The Ising ferromagnet in a field on the medial martini lattice, from its Lee–Yang zeros

The infinite medial martini lattice has sites A to F in each cell (r₁,r₂). The bonds are A–B, A–C, A–E(1,−1), A–F(0,−1), B–C, B–D, B–E, C–D, C–F, D–E, D–F, E–F(−1,0) and their translates, where a bare letter means cell 0. Relative to all spins up, each bond of unlike spins has weight u = e^(−2βJ) = 3/5, and each down spin z = e^(−2βh) = 1/3. Bound p = lim (ln Z)/N per site.

Bounds, including that on the zeros' angle, are rounded outwards (lower ones down, upper ones up). Gaps come from the printed numbers.

By Lee and Yang all zeros lie at z = e^(iθ), so p is the mean of g(x) = ½ ln(4/9 + (1/3)x) over x = 2 − 2cos θ in [0, 4], and g's derivatives alternate in sign. The cluster expansion p = Σ bₖzᵏ gives cₖ = ⟨cos kθ⟩ = −k bₖ, and then ⟨x⟩ = 2 − 2c₁, ⟨x²⟩ = 6 − 8c₁ + 2c₂, and so on.

A cell has six sites of coordination 4, twelve bonds, five triangles and three four-rings. Expanding the density of down spins on Weitz's tree of self-avoiding walks gives:
b₁ = u⁴, so c₁ = −81/625
b₂ = 2u⁶ − (5/2)u⁸, so c₂ ≈ −0.1026
b₃ = (5/6)u⁶ + (7/2)u⁸ − (27/2)u¹⁰ + (19/2)u¹², so c₃ ≈ −0.1101
b₄ = (1/2)u⁶ + 3u⁸ − 48u¹² + (175/2)u¹⁴ − (173/4)u¹⁶, so c₄ ≈ −0.1024
b₅ = (1/2)u⁶ + (3/2)u⁸ + (13/2)u¹⁰ − (71/2)u¹² − 101u¹⁴ + 482u¹⁶ − 572u¹⁸ + (1091/5)u²⁰, so c₅ ≈ −0.08632
b₆ = (1/6)u⁶ + (5/2)u⁸ + (3/2)u¹⁰ + (17/12)u¹² − 193u¹⁴ + (425/4)u¹⁶ + (10693/6)u¹⁸ − (17251/4)u²⁰ + (7577/2)u²² − (14123/12)u²⁴, so c₆ ≈ −0.04953
The next cₖ are about −0.0241, −0.00390, 0.00819, 0.0189, 0.0328.

For k = 0, 1, …, the moments mₖ = ⟨xᵏ⟩ begin 1, 1412/625, 533712/78125, then about 22.8766, 80.3248, 289.836. The means of (4 − x)xᵏ begin 1088/625, 172288/78125, then about 4.44947, 11.1815, 31.4633. These means, and the rules and series below, use the unrounded cₖ.

A Gauss, Radau or Lobatto rule replaces the spectrum by a few weighted nodes with the same moments up to order K, fixing none, one or both ends of x's range as nodes. The others are the roots of a polynomial that is orthogonal under the weight which vanishes at those ends. The rule integrates a Hermite interpolant of g, whose remainder has one sign, so rules with a node at 0 give lower bounds and the others upper bounds.
K = 1: Lobatto gives (272/625) g(0) + (353/625) g(4) ≈ −0.176 + 0.162, so p ≥ −0.014.
   Gauss gives g(1412/625), so p ≤ 0.091.
K = 2: Radau gives 0.2529 g(0) + 0.7471 g(3.024) ≈ −0.103 + 0.139, so p ≥ 0.036.
   Radau gives 0.63691 g(1.2668) + (659/1815) g(4) ≈ −0.0456 + 0.1045, so p ≤ 0.059.
K = 3: Lobatto gives 0.16195 g(0) + 0.55136 g(2.018) + 0.28669 g(4) ≈ −0.0657 + 0.0305 + 0.0825, so p ≥ 0.0473.
   Gauss, from the roots of x² − 4.3084x + 2.9019, gives 0.4602 g(0.8356) + 0.5398 g(3.473) ≈ −0.0746 + 0.1272, so p ≤ 0.0526.
K = 4: Radau, from the roots of x² − 5.02436x + 5.06702, gives 0.10805 g(0) + 0.437698 g(1.39682) + 0.454251 g(3.62754) ≈ −0.043811 − 0.020628 + 0.114237, so p ≥ 0.0497.
   Radau, from the roots of x² − 3.34881x + 1.68635, gives 0.35654 g(0.61739) + 0.42155 g(2.7314) + 0.2219 g(4) ≈ −0.07673 + 0.06402 + 0.06384, so p ≤ 0.0512.

Gaps are relative to the last row's midpoint, p ≈ 0.0507, and K = 9 is skipped.
K | p ≥ | p ≤ | gap/p
5 | 0.05043 | 0.05079 | 0.71%
6 | 0.050600 | 0.050696 | 0.19%
7 | 0.050645 | 0.050672 | 0.053%
8 | 0.0506574 | 0.0506647 | 0.014%
10 | 0.05066183 | 0.05066242 | 0.0012%
11 | 0.05066211 | 0.05066228 | 0.00034%
These rules and 11 exact moments took 1 s. Up to K = 1 the lower rules don't beat the trivial p ≥ 0. The cluster expansion begins with about 0.04320 + 0.005702 + 0.001360 + 0.0003160 ≈ 0.05058. Over a range of z, K = 8 gives:
z | p ≥ | p ≤
1/10 | 0.013512 | 0.013513
1/4 | 0.036300 | 0.036301
1/3 | 0.050657 | 0.050665
1/2 | 0.08434 | 0.08458
3/4 | 0.1502 | 0.1563
9/10 | 0.191 | 0.217

The magnetization is M = ⟨(8/9)/(4/9 + (1/3)x)⟩. That function's derivatives have the opposite signs, so the K = 11 rules swap sides and give 0.8792340 ≤ M ≤ 0.8792380. The lowest node of the upper rule for p, x = 0.249, proves that zeros come within 0.505 radians of z = 1.